Four particles with a Yukawa potential in two dimensions: the lowest level of each permutation symmetry

Four particles of equal mass move in the two-dimensional continuum at zero total momentum, with H = Σpᵢ²/2m + Σv(rᵢⱼ) over 6 pairs and v(r) = −exp(−0.05r)/r. Units are ħ = m = 1. Functions of their positions are sorted by Young diagrams, from the symmetric [4] to the antisymmetric [1,1,1,1]. Bound the bottom E of the spectrum for each diagram. Which orderings follow?

Bounds and ranges are rounded outwards (lower ends down, upper ends up). Gaps come from the printed numbers.

Pairs. At zero total momentum H is the sum over pairs of ap² + v with a = 2/4 (Hall–Post), so an even pair is above that operator's lowest even level, and an odd pair above its lowest odd one (0 if there is none). These are at least −1.951 and −0.176. On average, even pairs outnumber odd ones by the diagram's content, Σ(column − row).
Stars. H is also half the sum, over each choice of a central particle, of the others moving independently around it in ap² + v with a = 1/3 (Lévy-Leblond). They must fill its levels as if each column of the diagram were one kind of fermion. Let Fₙ be the sum of the lowest n states; labels such as 1p count the levels within a partial wave. A column of length n then contributes [(4 − n)Fₙ + nFₙ₋₁]/2. The lowest states are at or above −2.951 (1s), −0.287 (2s) and −0.286 (1p ×2).
diagram | content | even, odd pairs | pairs: E ≥
[4] | 6 | 6, 0 | −11.71
[3,1] | 2 | 4, 2 | −8.16
[2,2] | 0 | 3, 3 | −6.39
[2,1,1] | −2 | 2, 4 | −4.61
[1,1,1,1] | −6 | 0, 6 | −1.06
Stars beat pairs for none of these; for [1,1,1,1] they give 2 F₃ ≥ −7.05.

Upper bounds come from one determinant for each column, a product that has exactly that symmetry because the columns fill nested sets of oscillator orbitals, the lowest being exp(−r²/2s), filled in the order x, y, xx, xy, …. With Q quanta, their internal kinetic energy is (Q + 3)/2s, and their potential energy is a sum of Talmi integrals Iₖ, the means of v in the densities r²ᵏ exp(−r²/2s). As v is concave in r², any tangent α + λr² lies above it, and that solvable problem bounds E from the same side (envelope theory). The gap to the best lower bound is relative to the size of the lower bound.
diagram | Q | ⟨V⟩ | s | E ≤ | envelope: E ≤ | gap
[4] | 0 | 6I₀ | 0.159 | −9.12 | −2.70 | 22%
[3,1] | 1 | 4I₀ + 2I₁ | 0.408 | −4.61 | −1.40 | 44%
[2,2] | 2 | (11/4)I₀ + (5/2)I₁ + (3/4)I₂ | 0.872 | −2.59 | −0.79 | 59%
[2,1,1] | 2 | 2I₀ + 4I₁ | 0.999 | −2.22 | −0.79 | 52%
[1,1,1,1] | 4 | (25/4)I₁ − (5/2)I₂ + (9/4)I₃ | 3.84 | −0.66 | −0.28 | 38%

What follows. The bounds order 7 of the 10 pairs of diagrams, through chains of these steps: [4] is below [3,1], [2,2] and [2,1,1]; [3,1], [2,2] and [2,1,1] are below [1,1,1,1]. The step from [4] to [3,1] costs between 0.9 and 7.1.